Twelve spin-polarized electrons on Haldane's sphere at 2l = 17 with Coulomb repulsion

N = 12 spin-polarized electrons share the 18 orbitals of one Landau level on a sphere, a finite shell with l = 17/2. That is the value 2l = (5/3) N − 3 of the Read–Rezayi ν = 3/5 state. With n_m the number of pairs of angular momentum 2l − m (m odd), and Haldane's pseudopotentials V_m as coefficients,
H = 0.474 n₁ + 0.3053 n₃ + 0.2482 n₅ + 0.2186 n₇ + 0.2008 n₉ + 0.1895 n₁₁ + 0.1823 n₁₃ + 0.1781 n₁₅ + 0.1764 n₁₇.
These are the rounded values for 1/r (in units of e²/εℓ) in the n = 0 Landau level, with r the chord in magnetic lengths ℓ and radius √(17/2). There is no neutralizing background. Bound the ground-state energy E.

Bounds are rounded outwards (lower ones down, upper ones up), and the certificate's constant down. Gaps come from the printed numbers, and the shares of the excess are rounded to sum to 100%.

The 9 numbers n_m ≥ 0 sum to 66. Spread evenly over the pair states they give 18.927, the mean energy of all 18,564 states. The occupations 011111100001111110 of the L_z orbitals give E ≤ 18.461. An unrestricted determinant (80 ms) gives E ≤ 18.372. The best vector in 676 occupation states (60 ms) gives E ≤ 18.265. Gaps to the best upper bound are given as shares of the 0.662 gained below that mean.

Minimizing ⟨H⟩ over mean n_m, under conditions that every state obeys, bounds E from below. The rank-k density multipole has the square G_k = 12 + 2 Σ R_k(m) n_m ≥ 0, where the 6j symbol in R_k(m) = 18(−1)^m{17/2 17/2 17−m; 17/2 17/2 k} makes it a polynomial in x = (17 − m)(18 − m)/161.5 − 1: R₁ = x, R₂ = (969 x² + 6 x − 323)/640. The six holes form h_m = n_m − (1/3) w_m ≥ 0 pairs in a channel of w_m states, so n₁ ≥ 11, n₃ ≥ 29/3, n₅ ≥ 25/3 and so on.
With G₁ alone, the minimum 15.991 has n₅ ≈ 52.83 and n₇ = 303/23, where R₁ ≈ −0.034, −0.319 and G₁ = 0. Dually, with rounded multipliers, every V_m ≥ 0.2517 + 0.1039 R₁, and Σ R_k n_m ≥ −6, so E ≥ 66·0.2517 − 6·0.1039 ≥ 15.988.
With G₁ and G₂ alone, the minimum 17.149 has n₃ ≈ 32.47, n₅ ≈ 18.40 and n₁₇ ≈ 15.12, where R₂ ≈ −0.365, −0.503, 1.000 and G₁ = G₂ = 0. Dually, again with rounded multipliers, every V_m ≥ 0.2779 + 0.1506 R₁ + 0.0490 R₂, so E ≥ 66·0.2779 − 6·0.1996 ≥ 17.143.
With G₁, …, G₃ alone, the minimum 17.843 has n₁ ≈ 5.58, n₃ ≈ 30.97, n₉ ≈ 14.37 and n₁₁ ≈ 15.08, where R₃ ≈ −0.211, −0.402, 0.416, 0.110 and G₁ = G₂ = G₃ = 0.
With G₁, …, G₄ alone, the minimum 17.939 has n₁ ≈ 6.88, n₃ ≈ 27.45, n₇ ≈ 2.88, n₉ ≈ 24.10 and n₁₇ = 103/22, where R₄ ≈ −0.440, 0.031, 0.066, −0.361, 1.000 and G₁ = G₂ = G₃ = G₄ = 0.
Each row gives the bound, and the multipole that its minimum violates most, both from unrounded n_m.
conditions | E ≥ | gap | worst multipole | time
G_k, k ≤ 1 | 15.991 | 344% | G₂ = −50 | <1 ms
G_k, k ≤ 2 | 17.149 | 169% | G₃ = −43 | <1 ms
G_k, k ≤ 3 | 17.843 | 64% | G₄ = −13 | <1 ms
G_k, k ≤ 4 | 17.939 | 49% | G₇ = −17 | <1 ms
G_k, k ≤ 5 | 17.939 | 49% | G₇ = −17 | 1 ms
G_k, k ≤ 6 | 17.939 | 49% | G₇ = −17 | 1 ms
G_k, k ≤ 8 | 17.956 | 47% | G₉ = −19 | 2 ms
G_k, k ≤ 10 | 18.003 | 40% | G₁₁ = −4.6 | 2 ms
G_k, k ≤ 12 | 18.018 | 37% | G₁₆ = −0.94 | 2 ms
G_k, k ≤ 16 | 18.019 | 37% | all ≥ 0 | 2 ms
all G_k, holes | 18.206 | 8.9% | all ≥ 0 | 5 ms
Onsager's choice, subtracting the potential's own multipole expansion, gives 16.900 (gap 206%).

A rounded certificate for the full linear program subtracts
0.072 G₁ + 0.0212 G₂ + 0.0037 G₁₁ + 0.0032 G₁₂ + 0.0878 h₁ + 0.0031 h₉ + 0.0045 h₁₁ + 0.0016 h₁₃
from H, leaving the constant −0.19354 and pair energies ≥ 0.27873. So E ≥ 66·0.27873 − 0.19354 ≥ 18.202. The best trial state's excess of 0.063 over that sits, by unrounded values, in G₂ (46%), G₁₁ (15%), G₁₂ (14%), h₁ (9%), h₉ (4%) and h₁₁ (3%), with the other 9% in smaller terms. The unrounded certificate, which isn't printed, proves the stronger 18.206.

For cubic O, O†O + OO† has no three-body part, so it constrains the n_m too. Its positivity for O = a†a†a† (T1: 21 blocks up to 3×3, 20 ms) leaves the bound as it is. Adding O = a†a†a (T2: 25 blocks up to 9×9, 50 ms) gives 18.240 (gap 3.8%). In all, 18.240 ≤ E ≤ 18.265, with the lower bound from the run with T2, whose own certificate isn't printed.

The mean n_m at each optimum, and the structure factor from all the unrounded n_m (uncertified):
m | x | spread evenly | linear program | + T1, T2 | best trial
1 | 0.68 | 14.24 | 11.00 | 11.00 | 11.06
3 | 0.30 | 12.51 | 11.37 | 13.13 | 13.51
5 | −0.03 | 10.78 | 17.58 | 13.82 | 13.26
7 | −0.32 | 9.06 | 8.15 | 9.13 | 9.16
9 | −0.55 | 7.33 | 5.67 | 6.58 | 6.48
11 | −0.74 | 5.61 | 4.33 | 4.95 | 4.81
13 | −0.88 | 3.88 | 3.00 | 4.14 | 4.07
15 | −0.96 | 2.16 | 3.71 | 2.60 | 2.96
17 | −1.00 | 0.43 | 1.20 | 0.65 | 0.69
G_k/12 for k = 1, …, 12, linear program: 0, 0, 0.11, 1.48, 0.21, 0.33, 0.25, 0.95, 0.59, 0.26, 0, 0.
+ T1, T2: 0.00, 0.04, 0.27, 0.96, 0.52, 0.43, 0.46, 0.51, 0.43, 0.29, 0.16, 0.22.
Best trial: 0.00, 0.11, 0.19, 0.99, 0.49, 0.51, 0.44, 0.47, 0.39, 0.27, 0.21, 0.22.

Adding ⟨H⟩ ≤ 18.265 and extremizing each quantity proves that every ground state has 11.00 ≤ ⟨n₁⟩ ≤ 11.28, 12.32 ≤ ⟨n₃⟩ ≤ 14.76, 4.92 ≤ ⟨G₄⟩ ≤ 13.90 and G₁ ≤ 0.339. As L(L + 1) = 80.75 G₁, its angular momentum is L ≤ 4, out of a possible 36.